Weighted cluster bounds for the Kondo lattice model on the square lattice at n = 1

Spin-½ electrons move on an infinite two-dimensional lattice. Each site i also has a localized spin ½, labelled i′. The bond vectors, in the lattice basis, are (1,0), (0,1). Each site has four bonds.

  H = −Σ_bonds t T_ij + Σ_sites J_K S_i·S_i′,

with T_ij = Σ_σ (c†_iσ c_jσ + h.c.) and S_i the spin at i. Here t = 1 and J_K = 2. There is n = 1 electron per site, and e is the ground-state energy per site. How well do clusters of 2 to 6 sites, and stars, bound e from below?

Bounds are rounded outwards (lower ones down, upper ones up), and levels are rounded down unless marked “about”. Gaps and percentages come from the printed numbers.

Single bonds. Sharing each site's terms equally among its bonds writes H as a sum of two-site operators h.
  2 per cell: h = −T_12 + 0.5(S_1·S_1′ + S_2·S_2′). With N = 0 to 4 electrons the lowest levels are 0, −0.125 − 0.25√21 ≥ −1.2707, −2.0610, −0.125 − 0.25√21 ≥ −1.2707 and 0.
The minima add, so e ≥ 2 × (−2.061) = −4.1220.

Stars. Give each site its own terms and half of each of its bonds. Its neighbours then enter through a single orbital 2, with hopping ½√(Σt²).
  Σt² = 4 × 1², so h = −T_12 + 2 S_1·S_1′, with lowest levels 0, −2, −2.3074, −2 and 0 for N = 0 to 4.
So e ≥ −2.3074.

Upper bounds come from trial states. Uncorrelated sites, filled at random so as to minimize just the on-site terms, have energy −1.5. A Fermi sea among frozen local spins (hardly any net spin) gives e ≤ −1.7600. Separate strips holding 4/5 of the bonds, in matrix-product states of bond dimension 120, give e ≤ −2.0027. A gap is the distance from a lower bound to −2.0027, relative to the energy −1.5 + 2.0027 = 0.5027 gained over the uncorrelated sites.

Anderson's clusters. Averaging a ground state over the lattice's symmetries keeps its energy and gives equivalent terms equal means. So if a cluster operator h has the same total coefficient, for each type of term, as one cell of H, then e = ⟨h⟩, which is at least the lowest level λ of h over all sectors of particle number and Sᶻ. Particle–hole symmetry makes a chemical potential unnecessary. A cluster's means refer to the lowest state of h, or to a mixture if there are several. The table gives the lower bound on e when each total is shared equally, and when the shares are optimized. Sites are named by position, so 10 is the site at (1,0).
row | sites | shape | bonds | largest sector | equal weights | optimized | gap | seconds
(a) | 00 01 10 | path | 2 | 56 | −3.2890 | −3.0202 | 202% | <0.1
(b) | 00 01 10 11 | 4-ring | 4 | 346 | −2.6531 | −2.6531 | 129% | <0.1
(c) | 00 01 02 11 | star | 3 | 346 | −2.9794 | −2.5620 | 111% | 0.2
(d) | 00 01 02 10 11 | 4-ring, one dangling site | 5 | 2252 | −2.6796 | −2.5110 | 101% | 2
(e) | 01 10 11 12 21 | star | 4 | 2252 | −2.8083 | −2.3074 | 61% | 1
(f) | 00 01 02 10 11 12 | two 4-rings | 7 | 15184 | −2.5349 | −2.4607 | 91% | 41
(g) | 01 02 10 11 12 21 | 4-ring, two dangling sites | 6 | 15184 | −2.6529 | −2.3074 | 61% | 110
With equal weights (d) and (e) each lose to some smaller cluster. Optimized, (d) with 5 sites beats every equal-weight row. At equal size, optimized (c) beats (b), (e) beats (d) and (g) beats (f) despite having fewer bonds.

Number the sites as listed, from 1. Row (a) has bonds 12 13. Its optimized weights round to
  h = −2(T_12 + T_13)/2 + 2 S_1·S_1′.
With 0, 1, 2, … electrons the lowest levels are about 0.00, −2.35, −3.020, −3.020, −3.020, −2.35, 0.00. The proved minimum gives e ≥ −3.0202.

Row (c) has bonds 12 23 24. Its optimized weights round to
  h = −2(T_12 + T_23 + T_24)/3 + 2 S_2·S_2′.
The levels are about 0.00, −2.13, −2.562, −2.562, −2.562, −2.562, −2.562, −2.13, 0.00. The proved minimum gives e ≥ −2.5620.

Row (d) has bonds 12 14 23 25 45. Its optimized weights round to
  h = −1.19(T_12 + T_25)/2 − 0.38(T_14 + T_45)/2 − 0.43 T_23 + 0.11(S_1·S_1′ + S_5·S_5′)/2 + 1.61 S_2·S_2′ + 0.28 S_4·S_4′.
The levels are about 0.00, −1.73, −2.23, −2.45, −2.484, −2.511, −2.484, −2.45, −2.23, −1.73, 0.00. The proved minimum gives e ≥ −2.5111. A separate certificate, not shown, has less rounded coefficients, and its own minimum over all particle numbers gives −2.5110.

Row (e) has bonds 13 23 34 35. In its certificate, h is the sum over rows of the coefficient times the average of the operators.
operators | equal share | mean at equal shares (uncertified) | optimized coefficient, rounded
S_i·S_i′, total 2:
  S_1·S_1′, S_2·S_2′, S_4·S_4′, S_5·S_5′ | 4/5 | −0.54 | 0
  S_3·S_3′ | 1/5 | −0.12 | 2
The terms that leave no choice add −2(T_13 + T_23 + T_34 + T_35)/4.
The levels are about 0.00, −2.00, −2.307, −2.307, −2.307, −2.307, −2.307, −2.307, −2.307, −2.00, 0.00. The proved minimum gives e ≥ −2.3074. Equal weights let ⟨S_3·S_3′⟩ exceed ⟨S_1·S_1′⟩ by 0.42, and the optimum brings both to about −0.36.

Reweighting (e) gains 0.5009, or 62% of its gap at equal weights.

The gap 0.3047 of (e) splits among the terms of H by the difference of their uncertified means:
term | coefficient per site | mean in the bound | in the best trial state | part of the gap
T_ij | −2 | 0.7915 | 0.4543 | 0.6744
S_i·S_i′ | 2 | −0.3621 | −0.5470 | −0.3698
These approximate parts add up to 0.3046.

Result: −2.3074 ≤ e ≤ −2.0027, a gap of 61%. The lower bound comes from the stars, as worked above. The best mean-field energy found, −1.7600, is too high by 0.2427 to 0.5474.